Casimir bounds for Ni₆Fe₃ as a ring of 9 with second-neighbour bonds

Sites 1, 2, 4, 5, 7, 8 are Ni²⁺ (s = 1); sites 3, 6, 9 are Fe³⁺ (s = 5/2). H = Σ J Sᵢ·Sⱼ over 18 bonds (model values, cm⁻¹):
J = 40 on 2–9, 3–5, 6–8
J = 30 on 1–3, 1–9, 2–3, 3–4, 4–6, 5–6, 6–7, 7–9, 8–9
J = 4 on 1–8, 2–4, 5–7
J = −4 on 1–2, 4–5, 7–8
Bound E₀, the lowest of its 157,464 energies, by splitting H into solvable pieces.

Bounds are rounded outwards (lower ones down, upper ones up). Gaps, the slack and its shares come from the printed numbers.

If H is a sum of pieces, E₀ is at least the sum of their lowest eigenvalues. S(A) sums the spins on the sites A, so S(A)² = Σ s(s+1) + 2Σ Sᵢ·Sⱼ. Two such spins of sizes a and b, coupled to c (written a ⊗ b → c), have S(A)·S(B) = [c(c+1) − a(a+1) − b(b+1)]/2. Images are under the 3 symmetries generated by (1 4 7)(2 5 8)(3 6 9).

Minimizing each bond, E₀ ≥ −3×4×1×1 − 9×30×1×(5/2 + 1) − 3×4×1×(1 + 1) − 3×40×1×(5/2 + 1) = −1401. That would need S₁·S(3,8,9) = −2×3.5 − 2 = −9, below its minimum −7.

A star is a site with some of its neighbours. A linear program shares the couplings among stars:
  4 S₁·S(3,8,9) ≥ −4×1×(6 + 1) = −28; likewise S₄·S(2,3,6) and S₇·S(5,6,9)
  26 S₁·S(3,9) ≥ −26×1×(5 + 1) = −156; likewise S₄·S(3,6) and S₇·S(6,9)
  30 S₂·S(3,9) ≥ −30×1×(5 + 1) = −180; likewise S₅·S(3,6) and S₈·S(6,9)
  −4 S₁·S₂ ≥ −4×1×1 = −4; likewise S₄·S₅ and S₇·S₈
  10 S₂·S₉ ≥ −10×1×(5/2 + 1) = −35; likewise S₃·S₅ and S₆·S₈
Pairs in several pieces get their full J: 26 + 4 = 30 on 1–3, 1–9; 30 + 10 = 40 on 2–9 (and pairs equivalent by symmetry). So E₀ ≥ −3×28 − 3×156 − 3×180 − 3×4 − 3×35 = −1209. Triangles such as S(1,2,3)² gain nothing. Bicliques such as S(1,2)·S(3,9) gain nothing.

S(A)², S(B)² and S(A)·S(B) commute, so mixed pieces are solvable too, bonded or not:
  6 S(1,8)·S(3,6,9) + 2 S(1,8)² is least at 2 ⊗ 15/2 → 11/2: 6×(−17) + 2×6 = −90 [3 images]
  −6 S₃·S(6,7,8,9) + 2 S(6,7,8,9)² is least at 5/2 ⊗ 3 → 11/2: −6×7.5 + 2×12 = −21 [3 images]
  20 S(1,2)·S(3,9) − 4 S(1,2)² + 4 S(3,9)² is least at 2 ⊗ 5 → 3: 20×(−12) − 4×6 + 4×30 = −144 [3 images]
  10 S₂·S₉ ≥ −10×1×(5/2 + 1) = −35; likewise S₃·S₅ and S₆·S₈
Pairs in several pieces get their full J: 4 − 8 = −4 on 1–2; 20 + 6 + 4 = 30 on 1–3, 1–9, 2–3; 6 − 6 = 0 on 1–6, 2–6; 20 + 10 + 6 + 4 = 40 on 2–9; 8 + 4 − 2×6 = 0 on 3–6 (and pairs equivalent by symmetry). Subtract the squares' s(s+1) terms, 36×8.75 = 315. So E₀ ≥ −3×90 − 3×21 − 3×144 − 3×35 − 315 = −1185.

Any state's mean energy bounds E₀ from above. A collinear state with 3, 6, 9 down frustrates 1–8, 2–4, 5–7 and gives −3×100 − 9×75 − 3×4 + 3×4 = −975. In a coupled state Sᵢ acts as gᵢS(A) (projection theorem), with g = 1 at first. Joining A to B adds the energy K times the product S(A)·S(B), where K = Σ J gᵢgⱼ over the bonds between them:
  Align S(1,2,4,5) to 4: g = 1/4, inner bonds −2×4×1 + 4×1 = −4.
  Align S(6,9) to 5: g = 1/2.
  Align S(7,8) to 2: g = 1/2, inner bonds −4×1 = −4.
  S(6,9) with S(7,8), 5 ⊗ 2 → 3: product (12 − 30 − 6)/2 = −12, K = 3×30×(1/2)×(1/2) + 40×(1/2)×(1/2) = 32.5, energy −390; g scales by (30 − 12)/12 = 3/2 and −1/2.
  S₃ with S(6,7,8,9), 5/2 ⊗ 3 → 11/2: product (35.75 − 8.75 − 12)/2 = 7.5, K = 0, energy 0; g scales by (8.75 + 7.5)/35.75 = 5/11 and 6/11.
  S(1,2,4,5) with S(3,6,7,8,9), 4 ⊗ 11/2 → 3/2: product (3.75 − 20 − 35.75)/2 = −26, K = 3×30×(1/4)×(5/11) + 2×4×(−3/22)×(1/4) + 3×30×(1/4)×(9/22) + 40×(1/4)×(9/22) + 40×(1/4)×(5/11) = 1223/44, energy −15899/22.
So E₀ ≤ −2×4 − 390 − 15899/22 = −24655/22, with S = 3/2.

method | certified E₀ | relative gap to −1148.9
18 bonds | ≥ −1401.0 | 22%
+ 99 stars | ≥ −1209.0 | 5.2%
+ 9 triangles | ≥ −1209.0 | 5.2%
+ 9 bicliques | ≥ −1209.0 | 5.2%
12 pieces as above | ≥ −1185.0 | 3.1%
SDP, ⟨O†O⟩ ≥ 0 for O linear in the spins (12 moments, <0.1 s) | ≥ −1631.5 | 42%
SDP, O quadratic (234 moments, 0.2 s) | ≥ −1151.2 | 0.20%
collinear | ≤ −975.0 | 15%
coupled | ≤ −1120.6 | 2.5%
matrix-product state (68 multiplets kept, S = 3/2, 0.9 s) | ≤ −1148.9 | 0

Uncertified ⟨Sᵢ·Sⱼ⟩, averaged over images, in the matrix-product state (coupled state in brackets): 1.00 (1.00) on 1–2, −2.94 (−2.87) on 1–3, 0.91 (0.92) on 1–8, −2.93 (−2.87) on 1–9, −2.81 (−2.87) on 2–3, −3.06 (−2.87) on 2–9. The last split's slack, −1148.9 + 1185 = 36.1, divides among its pieces by how far their means in that state (from unrounded correlations) exceed their minima:
piece | mean | minimum | share with images
10 S₂·S₉ | −30.55 | −35 | 37%
6 S(1,8)·S(3,6,9) + 2 S(1,8)² | −86.06 | −90 | 33%
20 S(1,2)·S(3,9) − 4 S(1,2)² + 4 S(3,9)² | −141.9 | −144 | 17%
−6 S₃·S(6,7,8,9) + 2 S(6,7,8,9)² | −19.47 | −21 | 13%